Moment hierarchy for the transverse-field Ising antiferromagnet on the simplex-decorated square lattice, J = (1, 1, 1), h = 1.5

Spins 1/2 with Pauli matrices X, Y, Z sit on the infinite square lattice with every site replaced by a fully connected group of sites, one for each of its bonds. Its 2D cell has four sites (A1 to A4), and A2(0,−1) is A2 shifted by (0,−1) cells. Each cell's eight bonds form three symmetry classes:
class 1, J₁ = 1: A1–A3, A1–A4, A2–A3, A2–A4 (making squares)
class 2, J₂ = 1: A1–A2, A3–A4 (making dimers)
class 3, J₃ = 1: A1–A2(0,−1), A3–A4(1,0) (making dimers)
H = Σ J ZᵢZⱼ − h Σ Xᵢ counts each bond once, with h = 1.5. Bound the ground-state energy per site, e.

Bounds and proved ranges are rounded outwards (lower ends down, upper ends up), and a tiny safety margin can shift even round values. Gaps and percentages come from the printed numbers.

Let z₁, z₂, z₃ be the means of ⟨ZZ⟩ over each class and x that of ⟨X⟩ over the sites. Then e = z₁ + 0.5 z₂ + 0.5 z₃ − 1.5 x. A site's X term anticommutes with its half of its bonds, of norm 2. Their squares add, so e ≥ −√(1.5² + 2²) ≥ −2.5000.

Any state bounds e from above. These repeat a unit along the given cell vectors, perhaps with commuting or disjoint gates on top, so that interval arithmetic can evaluate them on the infinite lattice.
optimized unit | repeated by | e ≤
four unentangled spins | (1,0) (0,1) | −1.5625 + 10⁻⁶
four spins with 8 commuting gates exp(−iθSᶻSᶻ), one a bond, in local axes | (1,0) (0,1) | −1.7138
one 16-site cluster | (2,0) (1,−2) | −1.6933
one 16-site cluster joined by four 4-site gates | (2,0) (1,−2) | −1.7342

The matrix ⟨P†Q⟩ over any list of operators is positive semidefinite in every state. A ground state averaged over symmetries keeps its energy, so entries can be equated under translations and 8 point operations, and many vanish or coincide by spin symmetries and time reversal. Optimizing over the remaining entries, or moments, is a semidefinite program, whose dual certificate is verified in interval arithmetic. The list is centred on A1, with 1 included, and reach is the sum of an operator's sites' distances from the centre, in bonds. For example, with A1, A3, A2, A2(0,−1) as sites 0 to 3, the matrix's real part includes
P \ Q | Z₀ | Z₁ | Z₂ | Z₃ | iY₀
Z₀ | 1 | z₁ | z₂ | z₃ | x
Z₁ | z₁ | 1 | z₁ | ⟨Z₁Z₃⟩ | 0
Z₂ | z₂ | z₁ | 1 | ⟨Z₂Z₃⟩ | 0
Z₃ | z₃ | ⟨Z₁Z₃⟩ | ⟨Z₂Z₃⟩ | 1 | 0
iY₀ | x | 0 | 0 | 0 | 1

rung | operators added (how many) | moments | e ≥ | relative gap to −1.7342 | uncertified z₁, z₂, z₃, x | seconds
1 | X, Y, Z to reach 1 (15); H's own bond strings to reach 1 (4) | 22 | −1.7796 | 2.6% | −0.20, −0.19, −0.47, 0.84 | <0.1
2 | X, Y, Z to reach 2 (33); H's own bond strings to reach 6 (37) | 178 | −1.7624 | 1.6% | −0.19, −0.19, −0.42, 0.84 | <0.1
3 | other Pauli strings on bonds to reach 2 (56) | 397 | −1.7461 | 0.69% | −0.17, −0.17, −0.39, 0.86 | 0.1
4 | products of spins two steps apart to reach 2 (81) | 895 | −1.7443 | 0.58% | −0.17, −0.17, −0.38, 0.87 | 0.4
5 | three-spin products to reach 2 (162) | 1335 | −1.7435 | 0.54% | −0.17, −0.17, −0.37, 0.87 | 2
6 | X, Y, Z to reach 4 (117); other Pauli strings on bonds to reach 4 (128) | 4460 | −1.7399 | 0.33% | −0.17, −0.17, −0.36, 0.87 | 22
Three-spin products live on connected triples.

Starting from rung 5's −1.7435, each group of operators is either dropped or extended by one shell, and the extensions' gains were used to choose rung 6:
operators | e ≥ if dropped | next reach (how many) | moments | e ≥ if extended
X, Y, Z | −1.7441 | 3 (69) | 2187 | −1.7409
H's own bond strings | −1.7442 | 7 (55) | 1854 | −1.7434
other Pauli strings on bonds | −1.7440 | 3 (104) | 2089 | −1.7427
products of spins two steps apart | −1.7445 | 3 (135) | 1819 | −1.7431
three-spin products | −1.7443 | 3 (351) | 2954 | −1.7423
Dropping products of spins two steps apart costs most, 0.001 or 11% of that rung's gap. Of the extensions that were run, that of X, Y, Z gains most, 0.0026 or 28% of that rung's gap.

Rung 6 raises the −2.5000 found by hand to −1.7399, with a separate certificate that isn't printed. So −1.7399 ≤ e ≤ −1.7342, which is 0.1717 to 0.1774 below the unentangled state's −1.5625. Diagonalizing 16 sites with periods (2,0) (0,2) gives an uncertified −1.7431, which the lower bound rules out for the infinite lattice. Minimizing and maximizing a mean under rung 5 and e ≤ −1.7342 bounds it too.
symmetry-averaged mean | rung 6, uncertified | best trial state | proved range
z₁ | −0.168 | −0.159 | −0.268 to −0.094
z₂ | −0.168 | −0.170 | −0.326 to 0.002
z₃ | −0.360 | −0.329 | not run
x | 0.872 | 0.883 | 0.806 to 0.916
ZZ on A1–A3(−1,0) (2 steps) | 0.084 | not run | 0.017 to 0.199
ZZ on A1–A1(0,1) (2 steps) | 0.083 | not run | −0.069 to 0.251
ZZ on A1–A1(1,0) (3 steps) | −0.023 | not run | −0.333 to 0.277
ZZ on A1–A3(−1,−1) (3 steps) | −0.051 | not run | not run
ZZ on A1–A2(1,−1) (4 steps) | 0.019 | not run | not run

At other values of h, rung 5 and a state with commuting gates, its repeating unit and angles chosen afresh for each row, give these bounds, beside the rung's uncertified means:
h | e ≥ | e ≤ | relative gap | z₁ | z₂ | z₃ | x | ZZ on A1–A3(−1,0)
0 | −1.0001 | −0.9999 | 0.020% | −0.33 | −0.33 | −1.00 | 0.00 | 0.33
0.5 | −1.0713 | −1.0641 | 0.68% | −0.30 | −0.30 | −0.91 | 0.32 | 0.30
1 | −1.3401 | −1.2797 | 4.7% | −0.22 | −0.22 | −0.58 | 0.72 | 0.17
2 | −2.1921 | −2.1768 | 0.70% | −0.14 | −0.14 | −0.27 | 0.92 | 0.06
2.5 | −2.6596 | −2.6506 | 0.34% | −0.12 | −0.12 | −0.21 | 0.95 | 0.04
3.5 | −3.6200 | −3.6160 | 0.11% | −0.10 | −0.10 | −0.15 | 0.97 | 0.02